Certified bond orders and spin densities of the anion of 1,2,4-triazine in the extended Hubbard model

The neutral parent is C₃H₃N₃, with the SMILES c1cnncn1. Its six heavy atoms, numbered in that order, have one π orbital each, and the six bonds are 1–2–3–4–5–6 and 1–6. The Hamiltonian is H = −t Σ hᵢⱼ + Σ εᵢnᵢ + U Σ nᵢ↑nᵢ↓ + V Σ (nᵢ − 1)(nⱼ − 1), where hᵢⱼ = Σσ (c†ᵢσ cⱼσ + h.c.) hops along a bond. Here t = 1, U = 6 and V = 1.5 on the bonds, so energies are in units of t. The site energy εᵢ is −0.5 on nitrogens 3, 4 and 6, and 0 elsewhere.

Consider the lowest state of this finite lattice model with seven π electrons and total spin S = Sᶻ = 1/2, or the equal mixture if there are several. We bound its expectation values of 12 local operators X, such as h₁₂, Sᶻ₃, n₅↑n₅↓ and S₁·S₂. A bond's order is ⟨hᵢⱼ⟩/2.

Bounds are rounded outwards (lower ones down, upper ones up, after a tiny safety margin that can shift even round values). Ratios and percentages come from the printed numbers.

The Hückel levels are −2.279, −1.400, −1.115, 0.615, 0.900 and 1.779, so seven free electrons leave an open shell, with one in the orbital at 0.615. Atom by atom, the frontier orbital is (0.44, 0.22, −0.57, 0.43, 0.10, −0.49) at 0.615. A Lanczos vector of spin 1/2 over 300 determinants shows that the lowest doublet has ⟨H⟩ ≤ −0.1266, against 0.8029 for the best determinant found, a correlation energy of 0.9295. So that doublet's ⟨X⟩ lies between the least and greatest values over all moments that obey its ceiling on ⟨H⟩, make ⟨A†B⟩ a positive semidefinite matrix, and have ⟨A†Z⟩ = 0 for Z = Σnᵢ − 7 and the total Sᶻ − 1/2 and S⁺. A and B run over 1, cᵢσ, nᵢ, nᵢ↑nᵢ↓, cᵢ↑cᵢ↓ and the spins Sᵢ and the families below, together with adjoints, spin-rotated images and i ↔ j.

level | added | moments | ⟨H⟩ ≥ | room under the ceiling | room/correlation energy | seconds for all X
1 | nᵢ↓cᵢ↑ on the 6 atoms | 303 | −2.2095 | 2.0829 | 224% | 2.6
2 | c†c and cc on all 15 pairs (the D, Q and G conditions) | 1173 | −0.5895 | 0.4629 | 50% | 64
3 | Sᶻᵢcⱼ↑ + S⁻ᵢcⱼ↓ on the 6 bonds; nᵢcⱼ↑ on the 6 bonds | 1761 | −0.4775 | 0.3509 | 38% | 100
4 | stationarity conditions, ⟨[H, A†B]⟩ = 0, true of any eigenstate, for A and B of the form cᵢ↑ or nᵢ↓cᵢ↑ | 1827 | −0.4748 | 0.3482 | 37% | 130

Each end of each interval on ⟨X⟩ has its own verified certificate.

X | free electrons | level 1 | level 2 | level 3 | level 4 | trial state
h₁₂ | 1.481 | [−1.03, 2.01] | [0.01, 1.65] | [0.186, 1.609] | [0.254, 1.395] | 1.203
h₁₆ | 0.902 | [−1.03, 2.00] | [0.01, 1.58] | [0.149, 1.533] | [0.225, 1.353] | 0.706
h₂₃ | 1.112 | [−1.03, 2.00] | [0.01, 1.61] | [0.173, 1.560] | [0.246, 1.366] | 0.928
h₃₄ | 0.802 | [−1.03, 2.00] | [0.02, 1.56] | [0.173, 1.505] | [0.245, 1.333] | 0.737
h₄₅ | 1.418 | [−1.03, 2.01] | [0.02, 1.62] | [0.208, 1.583] | [0.277, 1.383] | 1.181
h₁₂ − h₁₆ | 0.579 | [−2.47, 2.50] | [−1.22, 1.30] | [−1.052, 1.180] | [−0.878, 0.972] | 0.497
Sᶻ₂ | 0.023 | [−0.26, 0.51] | [−0.21, 0.44] | [−0.196, 0.411] | [−0.178, 0.389] | −0.054
Sᶻ₃ | 0.165 | [−0.25, 0.51] | [−0.20, 0.44] | [−0.179, 0.422] | [−0.160, 0.388] | 0.227
n₅↑n₅↓ | 0.184 | [−0.01, 0.88] | [0.00, 0.51] | [0.018, 0.478] | [0.058, 0.369] | 0.159
n₆↑n₆↓ | 0.468 | [−0.01, 0.95] | [0.02, 0.64] | [0.042, 0.605] | [0.095, 0.496] | 0.306
S₁·S₂ | −0.202 | [−0.75, 0.75] | [−0.62, 0.18] | [−0.598, 0.149] | [−0.552, 0.136] | −0.386
S₃·S₄ | −0.038 | [−0.75, 0.75] | [−0.56, 0.17] | [−0.526, 0.146] | [−0.487, 0.131] | −0.057

No level proves that bond 1–2 has a higher order than 1–6, that the interaction lowers ⟨n₅↑n₅↓⟩, that the interaction lowers ⟨S₁·S₂⟩ or that the spin density on atom 2 is negative, as in the trial state. Subtracting level 4's intervals of h₁₂ and h₁₆ would give [−1.099, 1.170], 1.23 times as wide as bounding the difference itself. Stationarity narrows the intervals by 7% for Sᶻ₂ up to 32% for n₅↑n₅↓.

A worse trial state raises the ceiling. At level 3 the interval for h₁₆ then grows like this:

ceiling raised by | room | interval | width/√room
0 | 0.3509 | [0.149, 1.533] | 2.3
0.4 | 0.7509 | [−0.220, 1.752] | 2.3
1 | 1.3509 | [−0.631, 1.922] | 2.2
5 | 5.3509 | [−1.937, 2.001] | 1.7

From the first row to the third, the width goes as the room to the power 0.45, near the ½ expected if the least energy at fixed ⟨X⟩ is quadratic in ⟨X⟩.